Ground-state bootstrap of coupled anharmonic modes

On the whole of ℝ², with ħ = 1, H = ½(p_x² + p_y²) + V and
  V = −0.5x² + 0.5x⁴ + 0.1y⁴ − 0.1x²y + 0.5y.
Bound the ground energy E₀ on both sides.

Bounds, including derived ones, are rounded outwards (lower ones down, upper ones up). Widths and growth factors come from the printed numbers, and keep two significant digits.

The ground state is invariant under x → −x. The partial derivatives of V are
  V_x = 2x³ − 0.2xy − x
  V_y = 0.4y³ − 0.1x² + 0.5
Stationarity, ⟨[H, O]⟩ = 0, gives
  O = xp_x: ⟨p_x²⟩ = 2⟨x⁴⟩ − 0.2⟨x²y⟩ − ⟨x²⟩
  O = yp_y: ⟨p_y²⟩ = 0.4⟨y⁴⟩ − 0.1⟨x²y⟩ + 0.5⟨y⟩
  O = p_y: 0.4⟨y³⟩ − 0.1⟨x²⟩ + 0.5 = 0
So E₀ = ⟨ε⟩, with ε = 1.5x⁴ + 0.3y⁴ − 0.25x²y − x² + 0.75y.

Every state has ⟨O†O⟩ ≥ 0, and the ground state also has ⟨O†[H, O]⟩ ≥ 0, as O cannot lower its energy. For O = ∂_x + W, with a polynomial W, these are ⟨P⟩ ≥ 0 and ⟨N⟩ ≥ 0, where
  P = xV_x + W² − W_x, N = ½V_xx − 2WV_x + 0.5|∇W|², and likewise in the other variables.

From below:
  O = ∂_x + 0.7x: P₁ = 2x⁴ − 0.2x²y − 0.51x² − 0.7
  O = ∂_y + 0.6 + 0.5y − 0.1x² − 0.3y²: P₂ = 0.01x⁴ + 0.06x²y² + 0.49y⁴ − 0.2x²y − 0.3y³ − 0.12x² − 0.11y² + 1.7y − 0.14
  ε − 0.5P₁ − 0.5P₂ = 0.495x⁴ − 0.03x²y² + 0.055y⁴ − 0.05x²y + 0.15y³ − 0.685x² + 0.055y² − 0.1y + 0.42
This equals 0.13 + vᵀGv, where the positive pivots of G's Gaussian elimination show that it is a sum of squares:
  v = (y², x², y, 1), G = [0.055, −0.015, 0.075, −0.03; −0.015, 0.495, −0.025, −0.3425; 0.075, −0.025, 0.115, −0.05; −0.03, −0.3425, −0.05, 0.29], pivots ≈ 0.055, 0.49, 0.013, 0.011
Hence E₀ ≥ 0.13.

From above:
  O = ∂_x + 2.3x: N₃ = −9.2x⁴ + 0.92x²y + 7.6x² − 0.1y + 2.145
  O = ∂_y + 1.2y: N₄ = −0.96y⁴ + 0.24x²y + 0.6y² − 1.2y + 0.72
  −ε − 0.2N₃ − 0.5N₄ + 0.5V_y = 0.34x⁴ + 0.18y⁴ − 0.054x²y + 0.2y³ − 0.57x² − 0.3y² − 0.13y − 0.539
This equals −1 + vᵀGv:
  v = (y², x², y, 1), G = [0.18, 0, 0.1, −0.19; 0, 0.34, −0.027, −0.285; 0.1, −0.027, 0.08, −0.065; −0.19, −0.285, −0.065, 0.461], pivots ≈ 0.18, 0.34, 0.022, 0.0071
Hence E₀ ≤ 1.

Give weight 1 to x and y and weight 2 to each momentum. Both conditions, for all O up to a total weight, and stationarity, for products of two such O, form a semidefinite program in the moments. Its least and greatest ⟨H⟩ bound E₀, and its duals are checked exactly. The width between the bounds is relative to the zero-point energy, E₀ − min V ≈ 0.969.

constraints | free moments | lower | upper | width | seconds
⟨V⟩ with position moments only | 8 | −0.4815 | none | — | 0.02
weight 2, without ⟨O†[H, O]⟩ ≥ 0 | 7 | 0.196 | none | — | 0.03
weight 2 (8 operators) | 10 | 0.196 | 0.946 | 0.77 | 0.04
weight 3 (16 operators) | 20 | 0.4814 | 0.536 | 0.056 | 0.08
weight 4 (30 operators) | 30 | 0.487496 | 0.4890 | 0.0016 | 0.2
weight 5 (50 operators) | 48 | 0.48753240 | 0.4875361 | 3.8×10⁻⁶ | 0.8
weight 6 (80 operators) | 65 | 0.487532505 | 0.487532540 | 3.6×10⁻⁸ | 4

Trial states give E₀ ≤ 0.48796 (Hartree product) and E₀ ≤ 0.487532508 (44 oscillator states a variable). The bootstrap's upper bound passes the first at weight 5.

With constraints left out at weight 4, each bound's distance from the opposite end of the best interval, [0.487532505, 0.487532508], grows by the factor in brackets:

restriction | lower | upper
momenta appear in no product | 0.475 (×340) | 0.937 (×310)
⟨O†O⟩ only without momenta | 0.284 (×5600) | 0.622 (×92)
⟨O†[H, O]⟩ ≥ 0 only to weight 3, stationarity kept | 0.4828 (×130) | 0.536 (×33)
⟨O†O⟩ only to weight 3 | 0.4833 (×120) | 0.511 (×16)
no O of weight 4 acts on x | 0.4835 (×110) | 0.531 (×30)

The same constraints bound other means. The further columns are uncertified.

mean of | certified at weight 4 | a loose optimum at weight 2, without ⟨O†[H, O]⟩ ≥ 0 | Hartree product state
y | [−0.6301, −0.6284] | −0.47 | −0.63
x² | [0.4337, 0.4377] | 0.7044 | 0.44
y² | [0.9196, 0.9207] | 0.90 | 0.92
x²y² | [0.3903, 0.3957] | 0.64 | 0.40
x⁴ | [0.4919, 0.4939] | 0.4962 | 0.49
p_x² | [0.6028, 0.6042] | 0.35 | 0.60

The loose optimum has ⟨x⁴⟩/⟨x²⟩² = 1.00, as if |x| took a single value, while the true ratio is in [2.567, 2.626]. The variance of y is at least 0.522, so the dipole sum rule makes its polarizability at least 4 × 0.522² ≥ 1.089. The harmonic approximation min V + ½Σω, with min V ≈ −0.4815 and ω ≈ 1.126, 1.277, gives 0.72, which is provably too high.